A stack of three layers of electrons

Fermions with the Coulomb interaction fill parallel planes, each with density 1/(πr_s²) and a neutralizing background in that plane, with no tunnelling. In Hartree units, we bound the ground-state energy per particle, ε, for d = 10, 20 and 40.

Layer | Height z | Charge | r_s | Flavours | Principal masses
1 | 0 | −1 | 30 | 6 | 1
2 | d | −1 | 40 | 6 | 1, 5
3 | 2d | −1 | 20 | 2 | 0.5

Bounds on ε are rounded outwards (lower ones down, upper ones up). Gaps and the trial's gain come from the printed numbers.

A layer with ν flavours has kinetic energy at least t = 1/(ν m r_s²), and its Fermi sea has the exchange energy −8/(3π√ν r_s), with m the masses' geometric mean and exchange reduced by the ellipse. From above, each layer is independently a sea, a polarized sea or a crystal (a polarized determinant of Gaussians on a triangular lattice). Let x be its share of the particles.

Layer | Share x | t | Exchange | Best state | Kinetic | Potential
1 | 16/61 | 0.000185 | −0.0116 | crystal | 0.00308 | −0.03426
2 | 9/61 | 0.0000466 | −0.00833 | crystal | 0.00143 | −0.02627
3 | 36/61 | 0.00250 | −0.0300 | crystal | 0.00866 | −0.04871
So Σxt = 0.00153 and ε ≤ −0.0354.

From below (Onsager, Lieb–Narnhofer), smear each charge of layer i, and its background, over a ball of radius Rᵢ, and let zᵢⱼ be the layers' distances. By Newton's theorem that can only lower repulsion. The smeared energy is positive, once the self-energies 3x/(5R) are added. A sheet's potential is −2πn|z|, so unsmearing the backgrounds costs xᵢ⟨|zᵢⱼ + h − h′| − zᵢⱼ⟩/r_s,j² for each ordered pair of layers, h and h′ being heights in their balls. Within a layer that's 18xR/(35r_s²). For hollow shells 3/5 and 18/35 become 1/2 and 2/3.

d = 10 | 1 | 2 | 3
R | 22 | 19.1 | 18.9
R/r_s | 0.73 | 0.48 | 0.95
self-energy | 0.00715 | 0.00463 | 0.01874
own background | 0.00330 | 0.00091 | 0.01434
The overlap 2–3 (19.1 + 18.9 > 10) costs 0.00205, 1–2 (22 + 19.1 > 10) costs 0.00111 and 1–3 (22 + 18.9 > 20) costs 0.00077. So ε ≥ 0.00153 − 0.03052 − 0.01855 − 0.00393, which certifies −0.0515.

d = 20 | 1 | 2 | 3
R | 28 | 24 | 21
R/r_s | 0.93 | 0.60 | 1.1
self-energy | 0.00562 | 0.00369 | 0.01686
own background | 0.00420 | 0.00114 | 0.01593
The overlap 2–3 (24 + 21 > 20) costs 0.00070 and 1–2 (28 + 24 > 20) costs 0.00057. The remaining overlap 1–3 costs less than 0.00001. So ε ≥ 0.00153 − 0.02617 − 0.02127 − 0.00128, which certifies −0.0472.

d = 40 | 1 | 2 | 3
R | 31 | 35 | 21
R/r_s | 1.0 | 0.88 | 1.1
self-energy | 0.00508 | 0.00253 | 0.01686
own background | 0.00465 | 0.00166 | 0.01593
The overlap 1–2 (31 + 35 > 40) costs 0.00009 and 2–3 (35 + 21 > 40) costs 0.00004. So ε ≥ 0.00153 − 0.02447 − 0.02224 − 0.00013, which certifies −0.0454.

ε ≥ | d = 10 | d = 20 | d = 40
equal shells | −0.0540 (R = 15.7) | −0.0497 (R = 18) | −0.0483 (R = 20)
unequal shells | −0.0539 | −0.0492 | −0.0472
unequal balls | −0.0515 | −0.0472 | −0.0454
best gap/0.0369, the trial's gain over Σxt | 44% | 32% | 27%